What an optimal T2′ certificate looks like

Example 1: Br···CH₃···H with C 2.00 Å from Br and 3.25 Å from H6 (doublet), in 6-31G

The reacting complex Br···CH₃···H, with C 2.00 Å from Br and 3.25 Å from H6, in a straight line. Its nuclei are fixed at these points, in Å:
C 0 1.46 0
H2 −0.511 1.807 −0.886
H3 1.023 1.807 0
H4 −0.511 1.807 0.886
Br 0 −0.54 0
H6 0 4.71 0
We keep 15 electrons in 29 localized ROHF/6-31G orbitals of the doublet, and freeze 30 core electrons. Filled in Hartree–Fock: 1 = σ(C–H2), 2 = σ(C–H3), 3 = σ(C–H4), 4 = σ(C–Br), 5 = s(Br), 6 = px(Br), 7 = pz(Br). Half filled: 8 = s(H6). Empty: 9 = σ*(C–H2), 10 = σ*(C–H3), 11 = σ*(C–H4), 12 = σ*(C–Br). Outer (empty, and beyond the valence shells): 13–16 = s, px, py, pz on C; 17 = s on H2; 18 = s on H3; 19 = s on H4; 20–28 = s, px, py, pz, dxy, dyz, dz², dxz, dx²−y² on Br; 29 = s on H6.

H is the Hamiltonian in these orbitals, defined by its integrals rounded to doubles, and E₀ is its lowest doublet energy, in this finite basis and not the continuum. Energies are in millihartree, measured from the Hartree–Fock energy, rounded to −2612.14128 hartree. Hartree–Fock means the solution that our iterations reach, which need not be the lowest. Bounds are proved, rounding errors included, and other numbers are only computed. The bounds are rounded outwards, and the windows between them come from the printed numbers. A solve can stop short of its optimum, usually by under 0.1 millihartree, so two solves of the same program can differ slightly.

A lower bound L comes from a semidefinite program that writes H − L as a sum of squares, plus terms that vanish at this electron number and spin. The P, Q and G conditions supply the squares O†O in which O is a sum of terms a_p a_q (P), of terms a†_p a†_q (Q), or of terms a†_p a_q and a constant (G). The T2′ condition supplies (C + u)†(C + u) + (C + v)(C + v)†, whose three-body parts cancel. Here C is a sum of cubic terms a†_p a_q a_r, and u and v are sums of single annihilators. We take the state with S_z = S, and use the terms of T2′ that change S_z by ½. The dual program minimizes the energy over one- and two-electron density matrices that give the vanishing terms a zero mean and no allowed square a negative one. No real state need have these relaxed density matrices. A square's mean is a quadratic form in its coefficients, so each condition says that this form's matrix has no negative eigenvalue. To write it, we normal-order the terms with respect to Hartree–Fock, and count distinct products of spin-orbital operators as orthonormal.

An upper bound comes from a trial state, for which we try two or more choices of orbitals and starting point, suggested by a rough solve with T2′, and keep the most promising. Apart from the bound, we compute the state's second-order perturbation correction, from a random sample of its terms if there are too many to sum. After the rough solve, each solve starts near the trial state's density matrices or from an earlier solution, so a relaxed value that hardly affects the lower bound can stay too close to the trial state's.

A selected-CI trial state of about 1 million determinants in localized orbitals gives E₀ ≤ −159.1, and second-order perturbation theory would lower its energy by 0.63. P, Q and G give E₀ ≥ −201.9, so the window between the bounds is 42.8 wide. Adding T2′ gives E₀ ≥ −160.8, a window of 1.7.

Where the energy is. The pair energy of two occupied orbitals is the mean of the terms of H that move an electron from each into the empty orbitals.
pair (a selection) | in the trial state | relaxed, with P, Q and G | relaxed, with T2′ too
1,2: σ(C–H2), σ(C–H3) | −7.0 | −9.1 | −7.1
2,2: σ(C–H3), σ(C–H3) | −18.2 | −22.9 | −18.3
2,4: σ(C–H3), σ(C–Br) | −7.2 | −9.1 | −7.3
2,6: σ(C–H3), px(Br) | −0.4 | −0.7 | −0.4
4,4: σ(C–Br), σ(C–Br) | −16.3 | −18.9 | −16.4
4,5: σ(C–Br), s(Br) | −4.5 | −5.7 | −4.6
4,7: σ(C–Br), pz(Br) | −4.9 | −6.5 | −5.0
5,5: s(Br), s(Br) | −4.1 | −6.4 | −4.2
5,6: s(Br), px(Br) | −4.6 | −6.3 | −4.7
6,7: px(Br), pz(Br) | −4.5 | −5.0 | −4.6
7,7: pz(Br), pz(Br) | −3.5 | −4.7 | −3.6

Where the slack is. The certificate isn't unique, since a conserved quantity such as N̂ times an annihilator can be moved between C and u and v. We move all of those out of C, which makes its coefficients traceless. A block's weight is the sum of its squared coefficients, its rank counts its orthogonal squares that weigh over 1 millihartree, and its slack is the mean of its squares in the trial state. The slacks add up to the window, apart from rounding. With T2′, the ranks can depend on how many squares our solver starts with, and need not be what the optimum requires. With P, Q and G alone:
block | rank | weight | slack
same-spin P | 344 | 53000 | 3.73
opposite-spin P | 405 | 53000 | 6.23
same-spin Q | 4 | 120 | 0.15
opposite-spin Q | 21 | 1900 | 3.06
spin-conserving G | 263 | 52000 | 24.39
spin-flip G | 196 | 16000 | 5.17
With T2′:
block | rank | weight | slack
same-spin P | 165 | 9800 | 0.01
opposite-spin P | 138 | 15000 | 0.03
same-spin Q | 1 | 4.3 | 0.00
opposite-spin Q | 4 | 220 | 0.02
spin-conserving G | 33 | 1800 | 0.13
spin-flip G | 47 | 620 | 0.00
T2′ | 66 | 71000 | 1.40

Dressed annihilators. The Hartree–Fock state is annihilated by a_s if s is empty and by a†_s if s is filled. So call a_s the leading term of s, in u if s is empty and in v if it is filled. Let Z be the Gram matrix of the T2′ squares' coefficients, and let W be its block on the leading terms. Column s of Z W⁻¹ defines a square τ_s with the coefficient 1 on the leading term of s and 0 on the other leading terms. Here W is nearly singular, so in forming the τ_s we don't count the leading term of 8↓. With no repulsion, W could be f − μ on the empty orbitals and μ − f on the filled ones, for the Fock matrix f and a Fermi level μ. The table compares them, for the valence orbitals and one outer orbital of each type. It then gives, in thousandths, the trial state's mean of the leading term's square alone (n_s or 1 − n_s, for one spin), its mean of τ_s, and the mean of τ_s at the relaxed density matrices of P, Q and G, where a negative value is a violation. We start the solver with each W_ss near |f_ss − μ|. We stop it once the bound has settled, so a W_ss that hardly affects the bound can still be well off its optimal value.
orbital (a selection) | f_ss | W_ss | leading term alone | τ_s | τ_s, relaxed
1↑ σ(C–H2) | −717 | 430 | 14.1 | 0.15 | −6.4
1↓ σ(C–H2) | −717 | 403 | 14.1 | 0.16 | −6.2
2↑ σ(C–H3) | −717 | 430 | 14.1 | 0.15 | −6.4
2↓ σ(C–H3) | −717 | 402 | 14.1 | 0.16 | −6.2
3↑ σ(C–H4) | −717 | 430 | 14.1 | 0.15 | −6.4
3↓ σ(C–H4) | −717 | 403 | 14.1 | 0.16 | −6.2
4↑ σ(C–Br) | −636 | 373 | 24.4 | 0.24 | −8.5
4↓ σ(C–Br) | −636 | 347 | 24.5 | 0.25 | −8.8
5↑ s(Br) | −883 | 605 | 6.5 | 0.09 | −4.0
5↓ s(Br) | −883 | 578 | 6.5 | 0.09 | −4.2
6↑ px(Br) | −411 | 169 | 6.3 | 0.13 | 0.1
6↓ px(Br) | −411 | 142 | 6.3 | 0.15 | 1.9
7↑ pz(Br) | −411 | 169 | 6.3 | 0.13 | 0.1
7↓ pz(Br) | −411 | 142 | 6.3 | 0.15 | 1.9
8↑ s(H6) | −512 | 298 | 0.1 | 0.02 | 1.1
8↓ s(H6) | 115 | 11 | 0.1 | – | –
9↑ σ*(C–H2) | 598 | 434 | 10.9 | 0.09 | −3.2
9↓ σ*(C–H2) | 599 | 460 | 10.9 | 0.08 | −3.2
10↑ σ*(C–H3) | 598 | 434 | 10.9 | 0.08 | −3.2
10↓ σ*(C–H3) | 598 | 460 | 10.9 | 0.08 | −3.2
11↑ σ*(C–H4) | 598 | 434 | 10.9 | 0.09 | −3.2
11↓ σ*(C–H4) | 599 | 460 | 10.9 | 0.08 | −3.2
12↑ σ*(C–Br) | 209 | 67 | 25.5 | 0.35 | −8.1
12↓ σ*(C–Br) | 210 | 93 | 25.5 | 0.29 | −8.0
13↑ outer s(C) | 1274 | 1106 | 0.9 | 0.02 | −0.3
14↑ outer px(C) | 749 | 627 | 2.6 | 0.04 | −1.4
17↑ outer s(H2) | 873 | 738 | 1.3 | 0.02 | −0.1
20↑ outer s(Br) | 455 | 373 | 3.5 | 0.04 | −1.2
21↑ outer px(Br) | 506 | 432 | 4.8 | 0.04 | −0.8
24↑ outer dxy(Br) | 4437 | 4143 | 0.2 | 0.00 | −0.1

Off the diagonal, for spin up:
orbitals (a selection) | f_st | W_st
4,5 (occupied) | −197 | 168
2,3 (occupied) | −111 | 99
3,4 (occupied) | −82 | 70
2,6 (occupied) | −35 | 32
11,19 (empty) | 401 | 339
13,28 (empty) | 214 | 202
16,25 (empty) | −159 | −141
12,15 (empty) | 151 | 100

Double excitations. If the state has the amplitude t on the excitation i↑ j↓ → a↑ b↓, then to first order τ_a needs the term −t a†_b↓ a_j↓ a_i↑ and τ_i the term t a†_j↓ a_b↓ a_a↑, in order to vanish on it. First-order perturbation theory with the diagonal of f gives t = −(ai|bj)/Δ, where Δ = f_aa + f_bb − f_ii − f_jj. The trial state's counterpart is ⟨a†_a↑ a†_b↓ a_j↓ a_i↑⟩.
i,j → a,b (a selection) | (ai|bj) | Δ | first-order t | trial state | coefficient in τ_a | in τ_i
1,2 → 10,9: σ(C–H2), σ(C–H3) → σ*(C–H3), σ*(C–H2) | 15 | 2631 | −0.006 | −0.012 | 0.010 | −0.010
2,2 → 10,10: σ(C–H3), σ(C–H3) → σ*(C–H3), σ*(C–H3) | 157 | 2630 | −0.060 | −0.081 | 0.075 | −0.069
2,2 → 14,14: σ(C–H3), σ(C–H3) → outer px(C), outer px(C) | 37 | 2932 | −0.013 | −0.013 | 0.014 | −0.014
2,2 → 18,18: σ(C–H3), σ(C–H3) → outer s(H3), outer s(H3) | 73 | 3181 | −0.023 | −0.025 | 0.023 | −0.019
2,3 → 10,11: σ(C–H3), σ(C–H4) → σ*(C–H3), σ*(C–H4) | 40 | 2631 | −0.015 | −0.017 | 0.016 | −0.012
2,4 → 12,10: σ(C–H3), σ(C–Br) → σ*(C–Br), σ*(C–H3) | 13 | 2160 | −0.006 | −0.014 | 0.014 | −0.011
3,3 → 12,12: σ(C–H4), σ(C–H4) → σ*(C–Br), σ*(C–Br) | 24 | 1853 | −0.013 | −0.012 | 0.015 | −0.016
4,2 → 12,10: σ(C–Br), σ(C–H3) → σ*(C–Br), σ*(C–H3) | 44 | 2160 | −0.020 | −0.023 | 0.028 | −0.024
4,2 → 12,14: σ(C–Br), σ(C–H3) → σ*(C–Br), outer px(C) | −29 | 2311 | 0.013 | 0.011 | −0.015 | 0.013
4,4 → 12,12: σ(C–Br), σ(C–Br) → σ*(C–Br), σ*(C–Br) | 128 | 1691 | −0.076 | −0.112 | 0.126 | −0.114
4,5 → 12,12: σ(C–Br), s(Br) → σ*(C–Br), σ*(C–Br) | −15 | 1938 | 0.008 | 0.029 | −0.034 | 0.030
4,5 → 12,20: σ(C–Br), s(Br) → σ*(C–Br), outer s(Br) | 27 | 2183 | −0.012 | −0.016 | 0.017 | −0.017
4,7 → 22,23: σ(C–Br), pz(Br) → outer py(Br), outer pz(Br) | 24 | 2045 | −0.012 | −0.014 | 0.014 | −0.014
5,5 → 12,12: s(Br), s(Br) → σ*(C–Br), σ*(C–Br) | 46 | 2185 | −0.021 | −0.027 | 0.025 | −0.035
5,5 → 20,20: s(Br), s(Br) → outer s(Br), outer s(Br) | 39 | 2676 | −0.015 | −0.017 | 0.017 | −0.016
6,5 → 21,20: px(Br), s(Br) → outer px(Br), outer s(Br) | 37 | 2255 | −0.016 | −0.020 | 0.021 | −0.017
6,6 → 12,12: px(Br), px(Br) → σ*(C–Br), σ*(C–Br) | 15 | 1241 | −0.012 | −0.015 | 0.017 | −0.025
6,6 → 20,20: px(Br), px(Br) → outer s(Br), outer s(Br) | 24 | 1732 | −0.014 | −0.019 | 0.020 | −0.019
6,6 → 21,21: px(Br), px(Br) → outer px(Br), outer px(Br) | 56 | 1834 | −0.031 | −0.038 | 0.039 | −0.031
7,4 → 23,12: pz(Br), σ(C–Br) → outer pz(Br), σ*(C–Br) | 31 | 1763 | −0.018 | −0.020 | 0.022 | −0.020
7,6 → 23,21: pz(Br), px(Br) → outer pz(Br), outer px(Br) | 41 | 1834 | −0.022 | −0.026 | 0.028 | −0.022

Other terms. These are the largest coefficients of a†_p↓ a_q↓ a_r↑ in some of the τ_s for spin up. Before each we give the integral (sr|pq), to which its product with a†_s contributes.

τ_5, led by s(Br):
p,q,r | (sr|pq) | coefficient
28,28,5: outer dx²−y²(Br), outer dx²−y²(Br), s(Br) | 629 | −0.08
27,27,5: outer dxz(Br), outer dxz(Br), s(Br) | 628 | −0.08
26,26,5: outer dz²(Br), outer dz²(Br), s(Br) | 628 | −0.08
24,24,5: outer dxy(Br), outer dxy(Br), s(Br) | 629 | −0.07
25,25,5: outer dyz(Br), outer dyz(Br), s(Br) | 629 | −0.07
5,5,12: s(Br), s(Br), σ*(C–Br) | 29 | −0.07
22,22,12: outer py(Br), outer py(Br), σ*(C–Br) | 19 | −0.07
20,23,7: outer s(Br), outer pz(Br), pz(Br) | 56 | −0.06

τ_10, led by σ*(C–H3):
p,q,r | (sr|pq) | coefficient
10,2,2: σ*(C–H3), σ(C–H3), σ(C–H3) | 157 | 0.08
2,2,10: σ(C–H3), σ(C–H3), σ*(C–H3) | 637 | 0.07
18,18,2: outer s(H3), outer s(H3), σ(C–H3) | −114 | −0.07
18,18,10: outer s(H3), outer s(H3), σ*(C–H3) | 492 | 0.06
14,10,10: outer px(C), σ*(C–H3), σ*(C–H3) | −65 | −0.06
18,2,18: outer s(H3), σ(C–H3), outer s(H3) | −73 | −0.05
10,2,10: σ*(C–H3), σ(C–H3), σ*(C–H3) | −22 | −0.05
10,10,2: σ*(C–H3), σ*(C–H3), σ(C–H3) | −22 | −0.05

τ_23, led by outer pz(Br):
p,q,r | (sr|pq) | coefficient
5,5,7: s(Br), s(Br), pz(Br) | −102 | −0.05
24,24,7: outer dxy(Br), outer dxy(Br), pz(Br) | −160 | −0.05
28,28,7: outer dx²−y²(Br), outer dx²−y²(Br), pz(Br) | −160 | −0.05
27,27,7: outer dxz(Br), outer dxz(Br), pz(Br) | −177 | −0.05
5,7,5: s(Br), pz(Br), s(Br) | −38 | −0.04
26,26,7: outer dz²(Br), outer dz²(Br), pz(Br) | −183 | −0.04
26,23,20: outer dz²(Br), outer pz(Br), outer s(Br) | −22 | −0.04
23,7,7: outer pz(Br), pz(Br), pz(Br) | 56 | 0.04

How the squares rebuild H. The term a†_s↑ a†_p↓ a_q↓ a_r↑ has the coefficient (sr|pq) in H. The T2′ squares supply it through products of a cubic term with a single operator from u or v, which can carry any of the four indices, and through products of two cubic terms. Up to rounding, the parts in each row add up to the integral.
integral (a selection) | value | single s | single r | single p | single q | two cubic terms | P | Q and G
(2,10|2,10) | 157 | 28 | 36 | 26 | 39 | −1 | 15 | 13
(2,18|10,18) | −73 | −15 | −22 | 1 | −25 | 2 | −14 | −1
(4,5|4,5) | 35 | −5 | 15 | −5 | 14 | 0 | 0 | 16
(4,12|4,12) | 128 | 37 | 9 | 34 | 12 | 23 | 2 | 11
(5,6|5,6) | 96 | 27 | 8 | 26 | 7 | 3 | 0 | 25
(5,6|20,21) | 56 | 32 | 9 | 3 | 7 | 5 | 0 | 0
(5,7|6,27) | 40 | 2 | 1 | 1 | 36 | 0 | 0 | 1
(5,7|23,26) | −41 | −31 | −2 | −1 | −3 | −3 | 0 | −1
(5,7|26,7) | 46 | 0 | 1 | 38 | 2 | 1 | 0 | 4
(8,29|8,29) | 156 | 7 | 83 | 0 | 48 | −2 | 19 | 0
(11,19|11,19) | 86 | −4 | −13 | −4 | −9 | −6 | 120 | 0
(12,15|12,15) | 71 | 0 | 27 | 0 | 27 | 6 | 6 | 4

Example 2: CH₂=CH···Cl···H with Cl 1.82 Å from C2 and 3.51 Å from H7 (doublet), in 6-31G

The definitions and methods carry over from above, with every symbol now referring to this example.

The reacting complex CH₂=CH···Cl···H, with Cl 1.82 Å from C2 and 3.51 Å from H7, in a straight line. Its nuclei are fixed at these points, in Å:
Cl −0.031 0.961 0
C2 −0.487 −0.801 0
C3 0.419 −1.756 0
H4 −1.543 −1.015 0
H5 0.149 −2.799 0
H6 1.475 −1.541 0
H7 0.849 4.359 0
We keep 19 electrons in 32 localized ROHF/6-31G orbitals of the doublet, and freeze 14 core electrons. Filled in Hartree–Fock: 1 = s(Cl), 2 = p(Cl), 3 = pz(Cl), 4 = σ(Cl–C2), 5 = σ(C2–C3), 6 = πz(C2–C3), 7 = σ(C2–H4), 8 = σ(C3–H5), 9 = σ(C3–H6). Half filled: 10 = s(H7). Empty: 11 = σ*(Cl–C2), 12 = σ*(C2–C3), 13 = πz*(C2–C3), 14 = σ*(C2–H4), 15 = σ*(C3–H5), 16 = σ*(C3–H6). Outer (empty, and beyond the valence shells): 17–20 = s, px, py, pz on Cl; 21–24 = s, px, py, pz on C2; 25–28 = s, px, py, pz on C3; 29 = s on H4; 30 = s on H5; 31 = s on H6; 32 = s on H7.

Energies are in millihartree, measured from the Hartree–Fock energy, rounded to −537.37917 hartree.

A selected-CI trial state of about 500,000 determinants in localized orbitals gives E₀ ≤ −253.4, and second-order perturbation theory would lower its energy by 4.3. P, Q and G give E₀ ≥ −338.3, so the window between the bounds is 84.9 wide. Adding T2′ gives E₀ ≥ −260.6, a window of 7.2.

Where the energy is.
pair (a selection) | in the trial state | relaxed, with P, Q and G | relaxed, with T2′ too
4,4: σ(Cl–C2), σ(Cl–C2) | −15.4 | −19.1 | −15.7
5,5: σ(C2–C3), σ(C2–C3) | −10.4 | −16.8 | −10.8
5,6: σ(C2–C3), πz(C2–C3) | −19.8 | −24.9 | −20.3
6,6: πz(C2–C3), πz(C2–C3) | −27.0 | −30.2 | −27.2
6,7: πz(C2–C3), σ(C2–H4) | −8.7 | −12.1 | −9.1
6,8: πz(C2–C3), σ(C3–H5) | −8.3 | −11.8 | −8.8
7,7: σ(C2–H4), σ(C2–H4) | −18.3 | −24.6 | −18.7
9,9: σ(C3–H6), σ(C3–H6) | −18.2 | −23.9 | −18.6

Where the slack is. With P, Q and G alone:
block | rank | weight | slack
same-spin P | 361 | 19000 | 5.80
opposite-spin P | 426 | 24000 | 10.70
same-spin Q | 9 | 250 | 0.56
opposite-spin Q | 31 | 2600 | 6.21
spin-conserving G | 350 | 38000 | 51.45
spin-flip G | 261 | 11000 | 10.02
With T2′:
block | rank | weight | slack
same-spin P | 177 | 3900 | 0.01
opposite-spin P | 172 | 8100 | 0.11
same-spin Q | 0 | under 1 | 0.00
opposite-spin Q | 7 | 460 | 0.06
spin-conserving G | 50 | 2300 | 0.77
spin-flip G | 58 | 660 | 0.00
T2′ | 72 | 41000 | 6.17

Dressed annihilators. Here W is nearly singular, so in forming the τ_s we don't count the leading term of 10↓.
orbital (a selection) | f_ss | W_ss | leading term alone | τ_s | τ_s, relaxed
1↑ s(Cl) | −939 | 635 | 6.0 | 0.27 | −4.9
1↓ s(Cl) | −939 | 624 | 6.0 | 0.28 | −4.7
2↑ p(Cl) | −463 | 184 | 6.5 | 0.41 | −1.8
2↓ p(Cl) | −463 | 175 | 6.5 | 0.42 | −1.4
3↑ pz(Cl) | −462 | 187 | 7.5 | 0.42 | −1.1
3↓ pz(Cl) | −462 | 178 | 7.5 | 0.42 | 0.2
4↑ σ(Cl–C2) | −740 | 437 | 20.1 | 0.64 | −9.7
4↓ σ(Cl–C2) | −740 | 428 | 20.2 | 0.65 | −9.6
5↑ σ(C2–C3) | −926 | 548 | 11.8 | 0.48 | −9.7
5↓ σ(C2–C3) | −926 | 540 | 11.8 | 0.49 | −9.8
6↑ πz(C2–C3) | −422 | 149 | 47.3 | 0.94 | −6.0
6↓ πz(C2–C3) | −422 | 141 | 47.3 | 0.96 | −3.6
7↑ σ(C2–H4) | −742 | 417 | 13.9 | 0.49 | −8.6
7↓ σ(C2–H4) | −742 | 409 | 13.9 | 0.50 | −8.6
8↑ σ(C3–H5) | −710 | 394 | 14.0 | 0.49 | −8.4
8↓ σ(C3–H5) | −710 | 386 | 14.0 | 0.49 | −8.4
9↑ σ(C3–H6) | −702 | 384 | 13.8 | 0.47 | −7.9
9↓ σ(C3–H6) | −702 | 375 | 13.8 | 0.47 | −7.9
10↑ s(H7) | −488 | 212 | 0.0 | 0.04 | 0.9
10↓ s(H7) | 140 | 6 | 0.0 | – | –
11↑ σ*(Cl–C2) | 294 | 172 | 21.6 | 0.78 | −10.0
11↓ σ*(Cl–C2) | 294 | 180 | 21.6 | 0.76 | −9.9
12↑ σ*(C2–C3) | 864 | 691 | 10.2 | 0.29 | −6.1
12↓ σ*(C2–C3) | 864 | 699 | 10.2 | 0.29 | −6.1
13↑ πz*(C2–C3) | 217 | 115 | 44.3 | 0.88 | −12.6
13↓ πz*(C2–C3) | 217 | 122 | 44.3 | 0.87 | −12.4
14↑ σ*(C2–H4) | 621 | 484 | 10.8 | 0.26 | −3.7
14↓ σ*(C2–H4) | 621 | 492 | 10.8 | 0.26 | −3.7
15↑ σ*(C3–H5) | 637 | 502 | 10.5 | 0.25 | −3.4
15↓ σ*(C3–H5) | 637 | 510 | 10.5 | 0.25 | −3.4
16↑ σ*(C3–H6) | 642 | 506 | 10.5 | 0.25 | −3.6
16↓ σ*(C3–H6) | 642 | 514 | 10.5 | 0.25 | −3.5
17↑ outer s(Cl) | 633 | 553 | 3.5 | 0.14 | −1.2
18↑ outer px(Cl) | 664 | 592 | 4.7 | 0.13 | −1.1
21↑ outer s(C2) | 1108 | 983 | 1.3 | 0.10 | −0.9
22↑ outer px(C2) | 970 | 865 | 1.9 | 0.13 | −1.4
29↑ outer s(H4) | 836 | 721 | 1.2 | 0.07 | 0.0

Off the diagonal, for spin up:
orbitals (a selection) | f_st | W_st
1,4 (occupied) | −231 | 203
5,7 (occupied) | −117 | 107
5,9 (occupied) | −112 | 100
5,8 (occupied) | −104 | 93
15,30 (empty) | 402 | 335
14,29 (empty) | 401 | 335
22,23 (empty) | 188 | 166
26,27 (empty) | 178 | 163

Double excitations.
i,j → a,b (a selection) | (ai|bj) | Δ | first-order t | trial state | coefficient in τ_a | in τ_i
1,1 → 11,11: s(Cl), s(Cl) → σ*(Cl–C2), σ*(Cl–C2) | 47 | 2466 | −0.019 | −0.024 | 0.020 | −0.031
1,4 → 11,11: s(Cl), σ(Cl–C2) → σ*(Cl–C2), σ*(Cl–C2) | −15 | 2267 | 0.007 | 0.023 | −0.024 | 0.025
2,1 → 18,17: p(Cl), s(Cl) → outer px(Cl), outer s(Cl) | 47 | 2699 | −0.017 | −0.020 | 0.021 | −0.015
2,2 → 18,18: p(Cl), p(Cl) → outer px(Cl), outer px(Cl) | 67 | 2254 | −0.030 | −0.036 | 0.036 | −0.026
3,1 → 20,17: pz(Cl), s(Cl) → outer pz(Cl), outer s(Cl) | 48 | 2692 | −0.018 | −0.021 | 0.022 | −0.014
3,3 → 20,20: pz(Cl), pz(Cl) → outer pz(Cl), outer pz(Cl) | 71 | 2240 | −0.032 | −0.038 | 0.039 | −0.023
4,4 → 11,11: σ(Cl–C2), σ(Cl–C2) → σ*(Cl–C2), σ*(Cl–C2) | 139 | 2068 | −0.067 | −0.094 | 0.091 | −0.096
4,6 → 11,13: σ(Cl–C2), πz(C2–C3) → σ*(Cl–C2), πz*(C2–C3) | −42 | 1673 | 0.025 | 0.026 | −0.028 | 0.027
5,5 → 12,12: σ(C2–C3), σ(C2–C3) → σ*(C2–C3), σ*(C2–C3) | 143 | 3580 | −0.040 | −0.048 | 0.048 | −0.044
6,5 → 12,13: πz(C2–C3), σ(C2–C3) → σ*(C2–C3), πz*(C2–C3) | 26 | 2429 | −0.011 | −0.022 | 0.017 | −0.023
6,5 → 13,12: πz(C2–C3), σ(C2–C3) → πz*(C2–C3), σ*(C2–C3) | 108 | 2429 | −0.044 | −0.047 | 0.055 | −0.054
6,6 → 13,13: πz(C2–C3), πz(C2–C3) → πz*(C2–C3), πz*(C2–C3) | 141 | 1278 | −0.110 | −0.169 | 0.183 | −0.176
6,7 → 13,14: πz(C2–C3), σ(C2–H4) → πz*(C2–C3), σ*(C2–H4) | 40 | 2002 | −0.020 | −0.022 | 0.026 | −0.024
6,7 → 14,13: πz(C2–C3), σ(C2–H4) → σ*(C2–H4), πz*(C2–C3) | 17 | 2002 | −0.008 | −0.020 | 0.015 | −0.021
7,7 → 14,14: σ(C2–H4), σ(C2–H4) → σ*(C2–H4), σ*(C2–H4) | 158 | 2726 | −0.058 | −0.079 | 0.071 | −0.065
7,7 → 29,29: σ(C2–H4), σ(C2–H4) → outer s(H4), outer s(H4) | 69 | 3156 | −0.022 | −0.024 | 0.021 | −0.020
8,6 → 15,13: σ(C3–H5), πz(C2–C3) → σ*(C3–H5), πz*(C2–C3) | −36 | 1986 | 0.018 | 0.020 | −0.020 | 0.012
8,8 → 15,15: σ(C3–H5), σ(C3–H5) → σ*(C3–H5), σ*(C3–H5) | 158 | 2694 | −0.059 | −0.080 | 0.073 | −0.063
8,8 → 30,30: σ(C3–H5), σ(C3–H5) → outer s(H5), outer s(H5) | 72 | 3094 | −0.023 | −0.025 | 0.023 | −0.020
9,9 → 16,16: σ(C3–H6), σ(C3–H6) → σ*(C3–H6), σ*(C3–H6) | 158 | 2688 | −0.059 | −0.080 | 0.073 | −0.065
9,9 → 31,31: σ(C3–H6), σ(C3–H6) → outer s(H6), outer s(H6) | 72 | 3110 | −0.023 | −0.025 | 0.024 | −0.020

Other terms.

τ_4, led by σ(Cl–C2):
p,q,r | (sr|pq) | coefficient
1,1,11: s(Cl), s(Cl), σ*(Cl–C2) | 117 | −0.17
19,19,11: outer py(Cl), outer py(Cl), σ*(Cl–C2) | 71 | −0.16
2,2,11: p(Cl), p(Cl), σ*(Cl–C2) | 94 | −0.15
3,3,11: pz(Cl), pz(Cl), σ*(Cl–C2) | 92 | −0.15
18,18,11: outer px(Cl), outer px(Cl), σ*(Cl–C2) | 67 | −0.14
20,20,11: outer pz(Cl), outer pz(Cl), σ*(Cl–C2) | 65 | −0.14
17,17,11: outer s(Cl), outer s(Cl), σ*(Cl–C2) | 59 | −0.14
14,14,11: σ*(C2–H4), σ*(C2–H4), σ*(Cl–C2) | −113 | 0.10

τ_8, led by σ(C3–H5):
p,q,r | (sr|pq) | coefficient
30,30,8: outer s(H5), outer s(H5), σ(C3–H5) | 486 | −0.22
30,15,30: outer s(H5), σ*(C3–H5), outer s(H5) | −72 | 0.20
15,15,8: σ*(C3–H5), σ*(C3–H5), σ(C3–H5) | 643 | −0.19
30,30,15: outer s(H5), outer s(H5), σ*(C3–H5) | −109 | 0.18
30,15,15: outer s(H5), σ*(C3–H5), σ*(C3–H5) | −31 | 0.15
8,8,8: σ(C3–H5), σ(C3–H5), σ(C3–H5) | 688 | −0.14
15,8,15: σ*(C3–H5), σ(C3–H5), σ*(C3–H5) | 158 | −0.08
30,8,30: outer s(H5), σ(C3–H5), outer s(H5) | 72 | −0.08

τ_11, led by σ*(Cl–C2):
p,q,r | (sr|pq) | coefficient
1,1,4: s(Cl), s(Cl), σ(Cl–C2) | 117 | 0.17
3,3,4: pz(Cl), pz(Cl), σ(Cl–C2) | 92 | 0.16
2,2,4: p(Cl), p(Cl), σ(Cl–C2) | 94 | 0.15
1,10,10: s(Cl), s(H7), s(H7) | 0 | 0.15
4,10,10: σ(Cl–C2), s(H7), s(H7) | 0 | −0.14
1,1,1: s(Cl), s(Cl), s(Cl) | −36 | −0.13
1,1,11: s(Cl), s(Cl), σ*(Cl–C2) | 388 | 0.13
19,19,4: outer py(Cl), outer py(Cl), σ(Cl–C2) | 71 | 0.12

How the squares rebuild H.
integral (a selection) | value | single s | single r | single p | single q | two cubic terms | P | Q and G
(1,2|1,2) | 105 | 25 | 9 | 25 | 9 | 1 | 0 | 36
(1,2|17,18) | 64 | 34 | 10 | 4 | 8 | 8 | 0 | 0
(1,3|1,3) | 105 | 17 | 7 | 17 | 6 | 1 | 0 | 56
(1,3|17,20) | 66 | 33 | 10 | 5 | 11 | 6 | 0 | 0
(5,12|5,12) | 143 | 23 | 36 | 22 | 36 | 0 | 2 | 24
(7,29|14,29) | −70 | −13 | −21 | 1 | −22 | 2 | −17 | −1
(9,16|9,16) | 158 | 25 | 40 | 24 | 41 | −3 | 17 | 15
(10,32|10,32) | 156 | 2 | 87 | 0 | 43 | 3 | 21 | 0
(14,29|14,29) | 85 | −5 | −19 | −5 | −18 | −5 | 136 | 0
(15,30|15,30) | 83 | −5 | −14 | −5 | −14 | −3 | 124 | 0

Example 3: the radical cation of diazomethane with its N2–N3 bond stretched to 1.30 Å, in 6-31G

The definitions and methods carry over from above, with every symbol now referring to this example.

CH₂N₂⁺, the radical cation of diazomethane (SMILES C=[N+]=[N-], with its heavy atoms numbered from the left), with its N2–N3 bond stretched from 1.11 to 1.30 Å. Its nuclei are fixed at these points, in Å:
C 0 0 −1.173
N2 0 0 0.099
N3 0 0 1.399
H4 0 −0.94 −1.727
H5 0 0.94 −1.727
We keep 15 electrons in 28 localized ROHF/6-31G orbitals of the doublet, and freeze 6 core electrons. Filled in Hartree–Fock: 1 = σ(C–N2), 2 = πx(C–N2), 3 = σ(C–H4), 4 = σ(C–H5), 5 = σ(N2–N3), 6 = πy(N2–N3), 7 = s(N3). Half filled: 8 = px(N3). Empty: 9 = σ*(C–N2), 10 = πx*(C–N2), 11 = σ*(C–H4), 12 = σ*(C–H5), 13 = σ*(N2–N3), 14 = πy*(N2–N3). Outer (empty, and beyond the valence shells): 15–18 = s, px, py, pz on C; 19–22 = s, px, py, pz on N2; 23–26 = s, px, py, pz on N3; 27 = s on H4; 28 = s on H5.

Energies are in millihartree, measured from the Hartree–Fock energy, rounded to −147.43519 hartree.

A selected-CI trial state of about 500,000 determinants in localized orbitals gives E₀ ≤ −346.8, and second-order perturbation theory would lower its energy by 5.7. P, Q and G give E₀ ≥ −454.0, so the window between the bounds is 107.2 wide. Adding T2′ gives E₀ ≥ −357.1, a window of 10.3.

Where the energy is.
pair (a selection) | in the trial state | relaxed, with P, Q and G | relaxed, with T2′ too
1,2: σ(C–N2), πx(C–N2) | −16.9 | −22.7 | −17.4
2,2: πx(C–N2), πx(C–N2) | −16.9 | −20.5 | −17.2
4,4: σ(C–H5), σ(C–H5) | −18.0 | −24.3 | −18.5
5,5: σ(N2–N3), σ(N2–N3) | −14.5 | −20.7 | −15.0
5,6: σ(N2–N3), πy(N2–N3) | −28.9 | −34.7 | −29.5
6,6: πy(N2–N3), πy(N2–N3) | −35.1 | −37.5 | −35.3

Where the slack is. With P, Q and G alone:
block | rank | weight | slack
same-spin P | 328 | 22000 | 5.90
opposite-spin P | 384 | 29000 | 12.36
same-spin Q | 9 | 270 | 1.09
opposite-spin Q | 29 | 2300 | 9.73
spin-conserving G | 266 | 37000 | 64.68
spin-flip G | 193 | 10000 | 13.31
With T2′:
block | rank | weight | slack
same-spin P | 146 | 3700 | 0.01
opposite-spin P | 170 | 9000 | 0.12
same-spin Q | 0 | under 1 | 0.00
opposite-spin Q | 6 | 360 | 0.14
spin-conserving G | 26 | 2900 | 1.15
spin-flip G | 10 | 79 | 0.00
T2′ | 65 | 44000 | 8.75

Dressed annihilators.
orbital (a selection) | f_ss | W_ss | leading term alone | τ_s | τ_s, relaxed
1↑ σ(C–N2) | −1449 | 674 | 11.6 | 0.52 | −10.7
1↓ σ(C–N2) | −1440 | 612 | 12.6 | 0.58 | −11.5
2↑ πx(C–N2) | −899 | 215 | 43.1 | 1.37 | −14.1
2↓ πx(C–N2) | −843 | 135 | 71.9 | 2.07 | −28.0
3↑ σ(C–H4) | −1033 | 336 | 15.8 | 0.89 | −11.3
3↓ σ(C–H4) | −1028 | 257 | 16.6 | 1.10 | −10.0
4↑ σ(C–H5) | −1033 | 336 | 15.8 | 0.89 | −11.3
4↓ σ(C–H5) | −1028 | 257 | 16.6 | 1.10 | −10.0
5↑ σ(N2–N3) | −1452 | 684 | 17.4 | 0.56 | −9.3
5↓ σ(N2–N3) | −1427 | 604 | 17.6 | 0.64 | −9.5
6↑ πy(N2–N3) | −831 | 182 | 67.4 | 1.62 | −16.6
6↓ πy(N2–N3) | −818 | 109 | 67.5 | 2.64 | −9.1
7↑ s(N3) | −1150 | 332 | 14.0 | 0.94 | −10.1
7↓ s(N3) | −1038 | 187 | 15.6 | 1.33 | −8.9
8↑ px(N3) | −788 | 67 | 96.8 | 3.35 | −3.3
8↓ px(N3) | −161 | 77 | 53.4 | 2.91 | −18.9
9↑ σ*(C–N2) | 487 | 642 | 11.6 | 0.49 | −7.8
9↓ σ*(C–N2) | 493 | 711 | 11.6 | 0.42 | −7.7
10↑ πx*(C–N2) | −127 | 105 | 120.7 | 3.43 | −44.9
10↓ πx*(C–N2) | −70 | 186 | 28.0 | 1.06 | −11.1
11↑ σ*(C–H4) | 307 | 525 | 10.4 | 0.36 | −3.3
11↓ σ*(C–H4) | 310 | 591 | 10.3 | 0.29 | −3.1
12↑ σ*(C–H5) | 307 | 525 | 10.4 | 0.36 | −3.3
12↓ σ*(C–H5) | 310 | 591 | 10.3 | 0.29 | −3.1
13↑ σ*(N2–N3) | 317 | 469 | 19.8 | 0.74 | −10.4
13↓ σ*(N2–N3) | 351 | 560 | 18.7 | 0.54 | −9.5
14↑ πy*(N2–N3) | −156 | 68 | 79.5 | 5.02 | −23.8
14↓ πy*(N2–N3) | −135 | 148 | 62.0 | 2.12 | −25.4
15↑ outer s(C) | 653 | 906 | 1.2 | 0.11 | −0.3
16↑ outer px(C) | 460 | 688 | 2.6 | 0.17 | −0.6
19↑ outer s(N2) | 1057 | 1225 | 1.4 | 0.13 | −0.7
20↑ outer px(N2) | 722 | 899 | 4.0 | 0.14 | −1.1
27↑ outer s(H4) | 602 | 809 | 0.8 | 0.06 | 0.0

Off the diagonal, for spin up:
orbitals (a selection) | f_st | W_st
5,7 (occupied) | −270 | 213
1,5 (occupied) | −144 | 119
1,4 (occupied) | −105 | 91
2,8 (occupied) | −103 | 64
11,27 (empty) | 365 | 283
9,13 (empty) | 237 | 200
9,18 (empty) | −229 | −171
22,23 (empty) | −210 | −190

Double excitations.
i,j → a,b (a selection) | (ai|bj) | Δ | first-order t | trial state | coefficient in τ_a | in τ_i
1,1 → 9,9: σ(C–N2), σ(C–N2) → σ*(C–N2), σ*(C–N2) | 157 | 3869 | −0.041 | −0.047 | 0.047 | −0.047
1,2 → 9,10: σ(C–N2), πx(C–N2) → σ*(C–N2), πx*(C–N2) | 107 | 2709 | −0.039 | −0.034 | 0.043 | −0.043
2,1 → 10,9: πx(C–N2), σ(C–N2) → πx*(C–N2), σ*(C–N2) | 107 | 2705 | −0.040 | −0.042 | 0.059 | −0.053
2,2 → 10,10: πx(C–N2), πx(C–N2) → πx*(C–N2), πx*(C–N2) | 123 | 1545 | −0.080 | −0.102 | 0.156 | −0.121
2,5 → 10,13: πx(C–N2), σ(N2–N3) → πx*(C–N2), σ*(N2–N3) | −65 | 2550 | 0.025 | 0.030 | −0.040 | 0.027
2,6 → 10,14: πx(C–N2), πy(N2–N3) → πx*(C–N2), πy*(N2–N3) | −56 | 1455 | 0.038 | 0.042 | −0.063 | 0.036
4,4 → 12,12: σ(C–H5), σ(C–H5) → σ*(C–H5), σ*(C–H5) | 156 | 2678 | −0.058 | −0.078 | 0.077 | −0.052
5,2 → 13,8: σ(N2–N3), πx(C–N2) → σ*(N2–N3), px(N3) | −61 | 2451 | 0.025 | 0.029 | −0.024 | 0.027
5,5 → 13,13: σ(N2–N3), σ(N2–N3) → σ*(N2–N3), σ*(N2–N3) | 188 | 3547 | −0.053 | −0.062 | 0.062 | −0.064
5,6 → 13,14: σ(N2–N3), πy(N2–N3) → σ*(N2–N3), πy*(N2–N3) | 143 | 2452 | −0.058 | −0.055 | 0.061 | −0.066
6,2 → 10,14: πy(N2–N3), πx(C–N2) → πx*(C–N2), πy*(N2–N3) | −9 | 1412 | 0.006 | 0.034 | −0.033 | 0.019
6,2 → 14,8: πy(N2–N3), πx(C–N2) → πy*(N2–N3), px(N3) | −68 | 1357 | 0.050 | 0.051 | −0.057 | 0.047
6,2 → 14,10: πy(N2–N3), πx(C–N2) → πy*(N2–N3), πx*(C–N2) | −56 | 1448 | 0.039 | 0.038 | −0.049 | 0.035
6,5 → 14,13: πy(N2–N3), σ(N2–N3) → πy*(N2–N3), σ*(N2–N3) | 143 | 2453 | −0.058 | −0.057 | 0.076 | −0.067
6,6 → 14,14: πy(N2–N3), πy(N2–N3) → πy*(N2–N3), πy*(N2–N3) | 178 | 1358 | −0.131 | −0.175 | 0.215 | −0.187
7,7 → 10,8: s(N3), s(N3) → πx*(C–N2), px(N3) | 30 | 1900 | −0.016 | −0.033 | 0.058 | −0.030
7,7 → 14,14: s(N3), s(N3) → πy*(N2–N3), πy*(N2–N3) | 82 | 1897 | −0.043 | −0.053 | 0.068 | −0.097
8,2 → 10,8: px(N3), πx(C–N2) → πx*(C–N2), px(N3) | 47 | 1343 | −0.035 | −0.137 | 0.098 | −0.088
8,2 → 10,10: px(N3), πx(C–N2) → πx*(C–N2), πx*(C–N2) | −46 | 1434 | 0.032 | 0.051 | −0.103 | 0.080
8,6 → 10,14: px(N3), πy(N2–N3) → πx*(C–N2), πy*(N2–N3) | −39 | 1344 | 0.029 | 0.043 | −0.050 | 0.037
8,6 → 14,8: px(N3), πy(N2–N3) → πy*(N2–N3), px(N3) | −15 | 1289 | 0.012 | 0.078 | −0.091 | 0.081

Other terms.

τ_8, led by px(N3):
p,q,r | (sr|pq) | coefficient
7,8,7: s(N3), px(N3), s(N3) | 112 | −0.40
23,24,7: outer s(N3), outer px(N3), s(N3) | 80 | −0.34
23,8,23: outer s(N3), px(N3), outer s(N3) | 32 | −0.31
3,3,10: σ(C–H4), σ(C–H4), πx*(C–N2) | −81 | 0.31
4,4,10: σ(C–H5), σ(C–H5), πx*(C–N2) | −81 | 0.31
7,7,10: s(N3), s(N3), πx*(C–N2) | 121 | −0.30
12,12,10: σ*(C–H5), σ*(C–H5), πx*(C–N2) | −73 | 0.29
11,11,10: σ*(C–H4), σ*(C–H4), πx*(C–N2) | −73 | 0.29

τ_14, led by πy*(N2–N3):
p,q,r | (sr|pq) | coefficient
7,14,7: s(N3), πy*(N2–N3), s(N3) | 82 | 0.51
23,25,7: outer s(N3), outer py(N3), s(N3) | −68 | −0.40
7,6,7: s(N3), πy(N2–N3), s(N3) | −58 | −0.39
25,25,25: outer py(N3), outer py(N3), outer py(N3) | 89 | −0.36
7,7,6: s(N3), s(N3), πy(N2–N3) | −174 | −0.33
7,7,14: s(N3), s(N3), πy*(N2–N3) | 546 | 0.31
14,14,14: πy*(N2–N3), πy*(N2–N3), πy*(N2–N3) | 578 | 0.29
14,6,25: πy*(N2–N3), πy(N2–N3), outer py(N3) | −70 | 0.26

How the squares rebuild H.
integral (a selection) | value | single s | single r | single p | single q | two cubic terms | P | Q and G
(5,13|5,13) | 188 | 41 | 30 | 36 | 35 | 12 | 0 | 33
(6,14|6,14) | 178 | 34 | 14 | 19 | 27 | 51 | 1 | 31
(6,14|21,14) | −82 | −13 | −1 | −26 | 11 | −31 | 0 | −22
(7,8|7,8) | 112 | 42 | 4 | 27 | 8 | 11 | 0 | 21
(7,8|23,24) | 80 | 40 | 13 | 1 | 3 | 22 | 0 | 0
(7,23|8,24) | 78 | 7 | 30 | 0 | 24 | 3 | 3 | 11
(8,24|8,24) | 105 | 1 | 38 | −1 | 44 | 5 | 6 | 12
(8,24|14,25) | −72 | −1 | −26 | 1 | −29 | −5 | −1 | −11
(12,28|12,28) | 90 | −2 | −16 | −2 | −19 | 6 | 122 | 1
(23,24|23,24) | 86 | −1 | 9 | −1 | 3 | 28 | 48 | 0